Ising model on the maple-leaf lattice, with J₁, J₁′, J₁″, J₂′, J₂″ and J₃′

The infinite maple-leaf lattice consists of the integer points (x, y) with x + 3y not divisible by 7, with metric R² = x² + xy + y². Each site has a spin σ = ±1, and H = Σ J σᵢσⱼ, counting each pair once, with couplings labelled by symmetry class.

class | R² | example | pairs per site
1 | 1 | (1,0) to (2,0) | 1
1′ | 1 | (1,0) to (0,1) | 1
1″ | 1 | (0,1) to (1,1) | 1/2
2′ | 3 | (2,0) to (0,1) | 1
2″ | 3 | (1,0) to (0,2) | 1/2
3′ | 4 | (0,1) to (2,1) | 1

Bound the ground-state energy per site, E₀, for (J₁, J₁′, J₁″, J₂′, J₂″, J₃′) = (10, 3, 7, 7, −11, 7), (12, 4, 9, 11, −8, −7) and (5, −2, −3, 1, 3, −3).

With spatial averages C = ⟨σᵢσⱼ⟩, the energy per site is E = J₁C₁ + J₁′C₁′ + (1/2)J₁″C₁″ + J₂′C₂′ + (1/2)J₂″C₂″ + J₃′C₃′. An inequality that holds in every state of a small cluster can be averaged over all the cluster's symmetry images. That makes it a linear constraint on these moments in any configuration, periodic or not. Below, a, b, c, … are the values on a cluster's sites, in order, and brackets give the classes of their pairs. Each step adds a constraint that the last optimum violates, and minimizes E again. The steps were picked from a wider search, with the final certificate known.

For (10, 3, 7, 7, −11, 7), E = 10C₁ + 3C₁′ + (7/2)C₁″ + 7C₂′ − (11/2)C₂″ + 7C₃′. Term by term, E ≥ −36 at the moments (C₁, C₁′, C₁″, C₂′, C₂″, C₃′) = (−1, −1, −1, −1, 1, −1).
On the right triangle a (2,0), b (0,1), c (2,1) [ac in class 1″; ab in 2′; bc in 3′], ⟨(a+b+c)²⟩ = 3 + 2C₁″ + 2C₂′ + 2C₃′ ≥ 1, as the sum is odd, so L₁ = 1 + C₁″ + C₂′ + C₃′ ≥ 0. It was −2 at the last optimum; now linear programming gives E ≥ −29 at (−1, −1, 1, −1, 1, −1).
On the equilateral triangle a (1,0), b (2,0), c (1,1) [all pairs in class 1], (a+b+c)² ≥ 1 gives L₂ = 1 + 3C₁ ≥ 0. It was −2; now E ≥ −67/3 at (−1/3, −1, 1, −1, 1, −1).
On (1,0), (0,1), (2,1) [ab in 1′; ac in 2′; bc in 3′], (a+b+c)² ≥ 1 gives L₃ = 1 + C₁′ + C₂′ + C₃′ ≥ 0. It was −2; now E ≥ −49/3 at (−1/3, 1, 1, −1, 1, −1).
On (1,0), (0,1), (0,2) [bc in 1; ab in 1′; ac in 2″], (b+c−a)² ≥ 1 gives L₄ = 1 + C₁ − C₁′ − C₂″ ≥ 0. It was −4/3; now E ≥ −47/3 at (−1/3, −1/3, −1/3, −1, 1, 1/3).
On (1,0), (2,0), (0,1) [ab in 1; ac in 1′; bc in 2′], (a+b+c)² ≥ 1 gives L₅ = 1 + C₁ + C₁′ + C₂′ ≥ 0. It was −2/3, but (−1/3, −1/3, −1/3, −1/3, 1, −1/3) still reaches −47/3.
On a (1,0), b (2,0), c (0,1), d (1,1), e (2,1) [ab, ad, bd in 1; ac, de in 1′; be, cd in 1″; ae, bc in 2′; ce in 3′], ⟨(a+b+c+d+e)²⟩ = 5 + 6C₁ + 4C₁′ + 4C₁″ + 4C₂′ + 2C₃′ ≥ 1, so L₆ = 2 + 3C₁ + 2C₁′ + 2C₁″ + 2C₂′ + C₃′ ≥ 0. It was −4/3; now E ≥ −29/2 at (−1/3, −1/3, 0, 1/3, 1, −1).
On (2,−1), (0,1), (2,1) [all pairs in class 3′], (a+b+c)² ≥ 1 gives L₇ = 1 + 3C₃′ ≥ 0. It was −2; now E ≥ −40/3 at (−1/3, −1/3, 1/3, −1/3, 1, −1/3).
The certificate is E + 40/3 = (1/4)L₂ + (7/2)L₃ + 4L₄ + (7/4)L₆ + (7/12)L₇ + (3/2)(1 − C₂″), in which no term is negative. From above, a search of periodic cells suggests σ = −1 only where 2x − y ≡ 2, 3, 4, 10, 11, 12 mod 14 (12-site cell). Per cell 8 of 12, 8 of 12, 2 of 6, 8 of 12, 0 of 6 and 8 of 12 pairs are antiparallel, which matches the optimum, so E₀ = −40/3.
Relative to the ordering energy (a uniformly random configuration’s energy minus this one’s), 40/3, the gap went 170%, 118%, 68%, 23%, 18%, 18%, 8.8%, 0, and dropping one constraint reopens it to 5.5% (L₃), 20% (L₄), 18% (L₆) or 8.8% (L₇). Dropping just L₂ costs nothing. For general couplings the multipliers are (4J₁ + 4J₁′ − 3J₁″ − 4J₂′)/12 on L₂, (2J₂′ − J₁″)/2 on L₃, J₂′ − J₁′ on L₄, J₁″/4 on L₆, (J₁″ − 4J₂′ + 4J₃′)/12 on L₇ and (2J₁′ − 2J₂′ − J₂″)/2 on (1 − C₂″). Varying J₁′ alone, the proof holds for 9/4 ≤ J₁′ ≤ 7.

For (12, 4, 9, 11, −8, −7), E = 12C₁ + 4C₁′ + (9/2)C₁″ + 11C₂′ − 4C₂″ − 7C₃′. With L₁ to L₇, E ≥ −97/4 at (0, 0, −1/2, −1, 1, 1).
On (2,0), (0,1), (1,1) [ac in 1; bc in 1″; ab in 2′], (a+b+c)² ≥ 1 gives L₈ = 1 + C₁ + C₁″ + C₂′ ≥ 0. It was −1/2; now E ≥ −22 at (0, 0, 0, −1, 1, 1).
On the sites of L₁, (a+b−c)² ≥ 1 gives L₉ = 1 − C₁″ + C₂′ − C₃′ ≥ 0. It was −1; now E ≥ −43/2 at (−1/3, −1/3, −1/3, −1/3, 1, 1).
On (1,0), (2,0), (0,2) [ab in 1; ac in 2″; bc in a further class 3, with R² = 4], (a+b−c)² ≥ 1 gives 1 + C₁ − C₂″ − C₃ ≥ 0. On (0,1), (2,1), (0,2) [ac in 1; bc in a further class 2, with R² = 3; ab in 3′], (a−b+c)² ≥ 1 gives 1 + C₁ − C₃′ − C₂ ≥ 0. On (0,1), (2,1), (0,3) [ac in 3; ab in 3′; bc in a further class 3″, with R² = 4], (a−b+c)² ≥ 1 gives 1 − C₃′ + C₃ − C₃″ ≥ 0. On a (0,−1), b (−1,0), c (1,0), d (−1,1), e (0,1) [ab, bd, ce, de in 1′; ac, ad, be, cd in 2; ae, bc in 3″], ⟨(a+b+c+d+e)²⟩ = 5 + 8C₁′ + 8C₂ + 4C₃″ ≥ 1, so 1 + 2C₁′ + 2C₂ + C₃″ ≥ 0. Adding these four with weights 1, 2, 1 and 1 cancels C₂, C₃ and C₃″ and leaves L₁₀ = 5 + 3C₁ + 2C₁′ − C₂″ − 3C₃′ ≥ 0. It was −2/3; now E ≥ −83/4 at (0, −1/2, −1/2, −1/2, 1, 1).
On a (−1,1), b (−2,0), c (0,−1), d (2,−2), e (1,0), f (0,2) [bc, de, fa in 2′; ab, cd, ef in 2″], one of a = b, b ≠ c, c = d, d ≠ e, e = f, f ≠ a must fail. Their failure rates obey 3(1 − C₂″)/2 + 3(1 + C₂′)/2 ≥ 1, or L₁₁ = 4 + 3C₂′ − 3C₂″ ≥ 0. It was −1/2; now E ≥ −611/30 at (−1/15, −7/15, −7/15, −7/15, 13/15, 1).
On (1,0), (2,1), (0,2) [bc in 2; ab in 2′; ac in 2″], (a+b−c)² ≥ 1 gives 1 + C₂′ − C₂″ − C₂ ≥ 0. On (1,0), (2,0), (0,2) [ab in 1; ac in 2″; bc in 3], (a+b−c)² ≥ 1 gives 1 + C₁ − C₂″ − C₃ ≥ 0. On (0,1), (2,1), (1,3) [bc in 2; ab in 3′; ac in a further class 4′, with R² = 7], (b+c−a)² ≥ 1 gives 1 − C₃′ + C₂ − C₄′ ≥ 0. On a (0,−1), b (1,−1), c (−1,0), d (1,0), e (0,1), f (1,1), g (−1,2) [df, eg in 1; ab, ac, bd, de in 1′; ef in 1″; ad, bc, be, ce in 2; fg in 2′; bf, dg in 3; cg in 3′; ae, cd in 3″; ag, cf in a further class 4, with R² = 7; af, bg in 4′], ⟨(a+b−c+d+e+2f+2g)²⟩ = 13 + 8C₁ + 4C₁′ + 4C₁″ + 8C₂′ − 4C₃′ + 8C₃ + 8C₄′ ≥ 1, so 3 + 2C₁ + C₁′ + C₁″ + 2C₂′ − C₃′ + 2C₃ + 2C₄′ ≥ 0. Adding these four with weights 2, 2, 2 and 1 cancels C₂, C₃ and C₄′ and leaves L₁₂ = 9 + 4C₁ + C₁′ + C₁″ + 4C₂′ − 4C₂″ − 3C₃′ ≥ 0. It was −8/15; now E ≥ −279/14 at (−1/7, −3/7, −3/7, −3/7, 5/7, 1).
The certificate is E + 279/14 = (7/4)L₅ + (135/28)L₈ + (8/7)L₉ + (5/7)L₁₀ + (23/28)L₁₂ + (5/4)(1 − C₃′). Take σ = −1 only at (2,−2), (4,−2), (−2,−1), (−1,−1), (0,−1), (1,−1), (2,−1), (2,0), (4,0), (−2,1), (0,1), (2,1), (−2,2), (0,2), (2,2), (3,2), (4,3), (−2,4), (0,4), (1,4), (3,4), with periods (7,0), (0,7) (42-site cell). Per cell 24 of 42, 30 of 42, 15 of 21, 30 of 42, 3 of 21 and 0 of 42 pairs are antiparallel, which matches the optimum, so E₀ = −279/14.
Relative to the ordering energy, 279/14, the gap went 22%, 10%, 7.9%, 4.1%, 2.2%, 0, and dropping one constraint reopens it to 12% (L₈), 2.9% (L₉), 1.2% (L₁₀) or 2.2% (L₁₂). Dropping just L₅ costs nothing. The simpler choice of σ = −1 only where 4x + 5y ≡ 1, 2, 4, 9, 10, 11, 12, 17, 19, 20, 22, 27 mod 28 (24-site cell) has moments (−1/3, −1/3, −1/3, −1/3, 1/3, 1), so the certificate's nonzero term is L₁₂ = 4/3, and it lies (23/28)·(4/3) = 23/21 above the lower bound.

For (5, −2, −3, 1, 3, −3), E = 5C₁ − 2C₁′ − (3/2)C₁″ + C₂′ + (3/2)C₂″ − 3C₃′. With L₁ to L₁₂, E ≥ −26/3 at (−1/3, 1, 1, 1, −1, 1).
On (1,0), (0,1), (1,1) [ac in 1; ab in 1′; bc in 1″], (a−b+c)² ≥ 1 gives L₁₃ = 1 + C₁ − C₁′ − C₁″ ≥ 0. It was −4/3; now E ≥ −8 at (−1/3, 1, −1/3, −1/3, −1, 1).
On the sites of L₃, (a−b+c)² ≥ 1 gives L₁₄ = 1 − C₁′ + C₂′ − C₃′ ≥ 0. It was −4/3; now E ≥ −7 at (−1/3, 1/3, 1/3, 1/3, −1, 1).
On a (1,−1), b (2,−1), c (−1,0), d (1,0), e (2,0), f (−1,1), g (0,1), k (1,1), l (2,1), m (−1,2), o (0,2), p (2,2), r (−1,3), s (0,3), add these lines, whose means follow the arrows:
  8(ek + gm) + 6(de + mo) + 4(dk + go) + ab + rs → 38C₁
  cf + lp − (ad + os) − 2(fg + kl) − 3(dg + ko) → −10C₁′
  −(bd + or) − 2(el + fm) − 6gk → −12C₁″
  bk + gr − 4(eg + km) → −6C₂′
  6do + 3(ae + ms) → 12C₂″
  −(fk + gl) − 2(bg + bl + fr + kr) − 3(cm + ep) → −16C₃′
  ac + ps − (df + lo) → 0, in class 2
  bf + lr − (ck + gp) → 0, in class 4
  2(am + es) − 2(bc + pr) → 0, in class 4′
Over 2¹⁴ states the least sum is −42, so L₁₅ = 21 + 19C₁ − 5C₁′ − 6C₁″ − 3C₂′ + 6C₂″ − 8C₃′ ≥ 0. It was −4; now E ≥ −44/7 at (−1/3, 1/21, 1/21, 1/21, −1, 1).
On the sites of L₄, (a+b+c)² ≥ 1 gives L₁₆ = 1 + C₁ + C₁′ + C₂″ ≥ 0. It was −2/7; now E ≥ −69/11 at (−1/3, 1/3, 1/3, −1/33, −1, 7/11).
On the sites of L₁₅, add:
  6(ek + gm) + 5(de + mo) + 3(dk + go) → 28C₁
  cf + lp − (ad + be + mr + os) − 2(fg + kl) − 3(dg + ko) → −12C₁′
  −(bd + or) − 2(el + fm) − 6gk → −12C₁″
  2(bk + gr) − 2(eg + km) → 0, in class 2′
  6do + ae + ms → 8C₂″
  −2(bg + bl + fr + kr) − 3(cm + ep) → −14C₃′
  ag + ks − (cg + kp) → 0, in class 2
  cd + op − (af + ls) → 0, in class 3″
  2(am + es) − 2(bc + pr) → 0, in class 4′
Over 2¹⁴ states the least sum is −34, so L₁₇ = 17 + 14C₁ − 6C₁′ − 6C₁″ + 4C₂″ − 7C₃′ ≥ 0. It was −4/33; now E ≥ −169/27 at (−1/3, 8/27, 8/27, 0, −26/27, 19/27).
The certificate is E + 169/27 = (17/54)L₂ + (1/6)L₉ + (7/6)L₁₄ + (1/9)L₁₅ + (7/18)L₁₆ + (1/9)L₁₇. Take σ = −1 only at (0,−3), (4,−3), (−2,−1), (0,−1), (2,−1), (−1,0), (2,0), (4,0), (−2,1), (−1,1), (0,1), (1,1), (2,1), (3,1), (0,2), (2,2), (−1,3), (0,3), (1,3), (2,3), (3,3), (−2,4), (0,4), (3,4), (0,5), (−1,6), (0,6), with periods (7,0), (−6,9) (54-site cell). Per cell 36 of 54, 18 of 54, 11 of 27, 26 of 54, 27 of 27 and 8 of 54 pairs are antiparallel, and the moments are (−1/3, 1/3, 5/27, 1/27, −1, 19/27), so −169/27 ≤ E₀ ≤ −167/27. The gap, (1/6)·(4/27) + (1/9)·(4/27) + (1/9)·(8/27) = 2/27, comes from L₉ = 4/27, L₁₅ = 4/27 and L₁₇ = 8/27. The search did not close it.
Relative to the ordering energy, 167/27, the gap went 40%, 29%, 13%, 1.6%, 1.4%, 1.2%, and dropping one constraint widens it to 7.7% (L₂), 2.4% (L₉), 16% (L₁₄), 2.4% (L₁₅), 1.6% (L₁₆) or 1.4% (L₁₇). The simpler choice of σ = −1 only where x − 11y ≡ 1, 3, 5, 9, 10, 11, 12, 16, 17, 18, 19, 23, 25, 27, 29, 34, 36, 41 mod 42 (36-site cell) has moments (−1/3, 1/9, 1/9, 1/9, −7/9, 1), so the certificate's nonzero terms are L₁₅ = 4/9 and L₁₇ = 8/9, and it lies (1/9)·(4/9) + (1/9)·(8/9) = 4/27 above the lower bound.

The searches whose results were kept took 1 s.